Weighted clusters for the spin-1/2 ring-exchange model on a bond-depleted simple cubic lattice, J = (1, 0.5, 0.4, 0.8), K = −0.2

Spins 1/2 sit on an infinite simple cubic lattice with 1/3 of its bonds removed. Its 3D cell has eight sites (A1 to A4, B1 to B4), and A2(−1,0,0) is A2 shifted by (−1,0,0) cells. Each cell's 16 bonds form four symmetry classes:
class 1, J₁ = 1: A1–A2, A1–A2(−1,0,0), A3–A4(0,−1,0), A3–A4(1,−1,0) (making chains)
class 2, J₂ = 0.5: A1–B4, A2–B3, A3–B2, A4–B1 (making dimers)
class 3, J₃ = 0.4: A1–B1, A2–B2, A3–B3, A4–B4 (making dimers)
class 4, J₄ = 0.8: A1–B2(−1,0,−1), A2–B1(0,0,−1), A3–B4(1,−1,1), A4–B3(0,1,1) (making dimers)
H = Σ J Sᵢ·Sⱼ + K Σ R counts each bond once, with K = −0.2 and ħ = 1. Each cell has a term R on the rings A1–B1–A4–B4 and A2–B2–A3–B3. It is the cyclic permutation of the four spins plus its inverse. Bound the ground-state energy per site, e.

Bounds are rounded outwards (lower ones down, upper ones up). Unless stated otherwise, gaps and percentages come from the printed numbers.

Let c₁, c₂, c₃, c₄ be the means of ⟨S·S⟩ over each class and r that of ⟨R⟩ over the rings. Then e = 0.5 c₁ + 0.25 c₂ + 0.2 c₃ + 0.4 c₄ − 0.05 r. One bond has S·S = −3/4, 1/4 at total spin 0, 1, with levels −0.75, 0.25 in class 1; −0.375, 0.125 in class 2; −0.3, 0.1 in class 3; −0.6, 0.2 in class 4. R lies between −2 and 2. Term by term, e ≥ −(1/2) × 0.75 − (1/2) × 0.375 − (1/2) × 0.3 − (1/2) × 0.6 − (1/4) × 0.4 = −1.1125.

Any state bounds e from above. These repeat a unit along the given cell vectors, perhaps with commuting or disjoint gates on top, so that interval arithmetic can evaluate them on the infinite lattice.
optimized unit | repeated by | e ≤
16 unentangled spins | (1,0,2) (1,0,0) (0,1,0) | −0.3375 + 10⁻⁶
one 16-site cluster | (1,0,2) (1,0,0) (0,1,0) | −0.4123
one 16-site cluster joined by four 4-site gates | (1,0,2) (1,0,0) (0,1,0) | −0.4370

For Anderson's cluster bound, spread one cell's total couplings, 4 for c₁, 2 for c₂, 1.6 for c₃, 3.2 for c₄ and −0.4 for r, over the matching terms in a cluster, to make an operator W. Averaged over its symmetry copies, ⟨W⟩ = 8e in the ground state, so e ≥ λ/8 for its lowest eigenvalue λ. The weights can be tuned, and other terms added with weights that cancel over equivalent places, since neither changes that average. These are five of 37 clusters tried with tuned weights, each the best trade-off of bound and simplicity in its size range, except IV, picked as a weaker contrast:
I, a class-2 bond with its six neighbours and one further site: A1, B4, A4, B1, A3(−1,1,−1), B2(−1,0,−1), A2, A2(−1,0,0), B3(−1,1,−1)
II, a class-4 bond with its six neighbours and three further sites: A1, B2(−1,0,−1), A3(−1,0,−1), B4, A2(−1,0,−1), B1, A4, A2, A2(−1,0,0), B3(−1,0,−1), A3(−1,1,−1)
III, a class-4 bond with its six neighbours and four further sites: A1, B2(−1,0,−1), A3(−1,0,−1), B4, A2(−1,0,−1), B1, A4, A2, A2(−1,0,0), B3(−1,0,−1), A3(−1,1,−1), B4(0,−1,0)
IV, a class-2 bond with its six neighbours and five further sites: A1, B4, A4, B1, A3(−1,1,−1), B2(−1,0,−1), A3(−1,0,−1), A2, A2(−1,0,0), A3(0,1,0), A3(−1,1,0), A4(0,0,−1), A4(−1,0,−1)
V, a square with its eight neighbours and four further sites: A1, B1, A4, B4, A2(0,0,1), A3(−1,1,−1), B2(−1,0,−1), B3(0,1,1), A2, A2(−1,0,0), A3(0,1,0), A3(−1,1,0), B2, B2(−1,0,0), B3(0,1,0), B3(−1,1,0)

The table has certified lower bounds on e, with the number of free weights in brackets. The gap is from a row's best bound to the best trial state's energy, relative to 0.4245, that state's depth below the infinite-temperature energy −0.0125.
cluster | sites | bonds by class | equal weights | tuned weights | added pair terms | added four-site terms | gap | seconds
I | 9 | 2+2+3+2 | −0.5673 | −0.5019 (4) | −0.5008 (5) | none free | 15% | 0.2
II | 11 | 2+4+4+2 | −0.6315 | −0.4997 (8) | −0.4964 (13) | −0.4960 (28) | 14% | 2
III | 12 | 2+4+4+3 | −0.6067 | −0.4987 (9) | −0.4934 (18) | not run | 13% | 1
IV | 13 | 6+3+2+2 | −0.5406 | −0.5012 (6) | −0.4906 (17) | not run | 13% | 3
V | 16 | 4+2+6+4 | −0.5526 | −0.4984 (2) | −0.4968 (5) | not run | 14% | 23
On IV, tuned weights close 38% of the gap from −0.5406 and added pair terms 10%.

Number the sites of III from 1 to 12. Each row's terms share its weight evenly.
for | terms | equal weight | mean in a ground state of that W | tuned weight
c₁ | 1–8, 1–9 | 4 | −0.469 | 4
c₂ | 1–4 | 0.5 | −0.144 | 1.92
c₂ | 2–3 | 0.5 | −0.374 | 0.3
c₂ | 5–10 | 0.5 | −0.574 | −0.04
c₂ | 6–7 | 0.5 | −0.688 | −0.18
c₃ | 1–6 | 0.4 | −0.124 | 1.61
c₃ | 2–5 | 0.4 | −0.397 | 0.08
c₃ | 3–10 | 0.4 | −0.312 | 0.02
c₃ | 4–7 | 0.4 | −0.169 | −0.11
c₄ | 1–2 | 16/15 | −0.186 | 2.9
c₄ | 3–12 | 16/15 | −0.479 | 0.11
c₄ | 4–11 | 16/15 | −0.685 | 0.19
r | 1–6–7–4 | −0.2 | 0.064 | −0.33
r | 5–2–3–10 | −0.2 | 1.166 | −0.07
Equal weights let c₄ be −0.685 on 4–11 but −0.186 on the equivalent 1–2. Tuning gives these two terms the weights 0.19 and 2.9, and both means become −0.399 in a mixture of the tuned W's lowest states. For total Sᶻ = 0, 1, 2, 3, 4, W's lowest levels are −3.9896, −3.9896, −3.9877, −3.9697, −3.8536, and no other sector goes below the least of them. With these rounded weights, interval Cholesky factorization proves W ≥ −3.9896, so e ≥ −0.4987.

That optimum still tells apart operators that the lattice makes equivalent. Added terms equalize the sets (a), (b) and (c) in turn, each the best of up to four tried, using three of the nine further free weights.
set | added terms | mean just before its turn | weight
(a) | S·S on 1–12 | −0.131 | 0.303
(a) | S·S on 2–11 | −0.279 | −0.303
(b) | S·S on 2–10 | 0.190 | −0.753
(b) | S·S on 4–6 | 0.240 | 0.753
(c) | S·S on 1–3 | 0.193 | 0.281
(c) | S·S on 1–11 | 0.160 | −0.281
The 14 earlier weights are now 4, 1.915, 0.336, −0.076, −0.175, 1.698, 0.104, −0.063, −0.139, 3.043, 0.084, 0.073, −0.337, −0.063. With this rounding, W ≥ −3.9503, so e ≥ −0.4938, a gain of 0.0049. With unrounded weights, the three steps bring 58%, 29% and 13% of the gain. The table's −0.4934 comes from a separate certificate, with all 18 free weights tuned to seven decimals.

The best lower bound is the table's entry for IV with added pair terms, whose certificate isn't printed. So −0.4906 ≤ e ≤ −0.4370, which is 0.0995 to 0.1531 below the unentangled state's −0.3375. Diagonalizing 16 sites with periods (1,1,0) (1,0,1) (1,−1,0) gives an uncertified −0.3936, which the upper bound rules out for the infinite lattice.
uncertified mean | optimum of cluster IV | best trial state | difference × coefficient in e
c₁ | −0.3040 | −0.3172 | −0.0066
c₂ | −0.3422 | −0.2992 | 0.0108
c₃ | −0.3236 | −0.2145 | 0.0218
c₄ | −0.3845 | −0.3873 | −0.0011
r | 0.6898 | 0.1169 | 0.0286
The last column adds up to 0.0535, which differs from cluster IV's gap of 0.0536 owing to rounding.

Retuning cluster III, without added terms, at other values of K gives these bounds, beside some of its uncertified means:
K | e ≥ | r
−0.8 | −0.6880 | 1.67
−0.6 | −0.6091 | 1.47
−0.4 | −0.5434 | 1.13
0 | −0.4809 | 0.06
0.2 | −0.4927 | −0.53
0.6 | −0.6073 | −1.65
Used as a trial state at another K, the original ground state has energy e + (0.25 r)(K + 0.2), which can't be below that row's bound. Since e ≤ −0.4370, K = 0.2 gives r ≥ (−0.4927 + 0.4370)/0.1 ≥ −0.557 and K = −0.8 gives r ≤ (−0.6880 + 0.4370)/(−0.15) ≤ 1.674.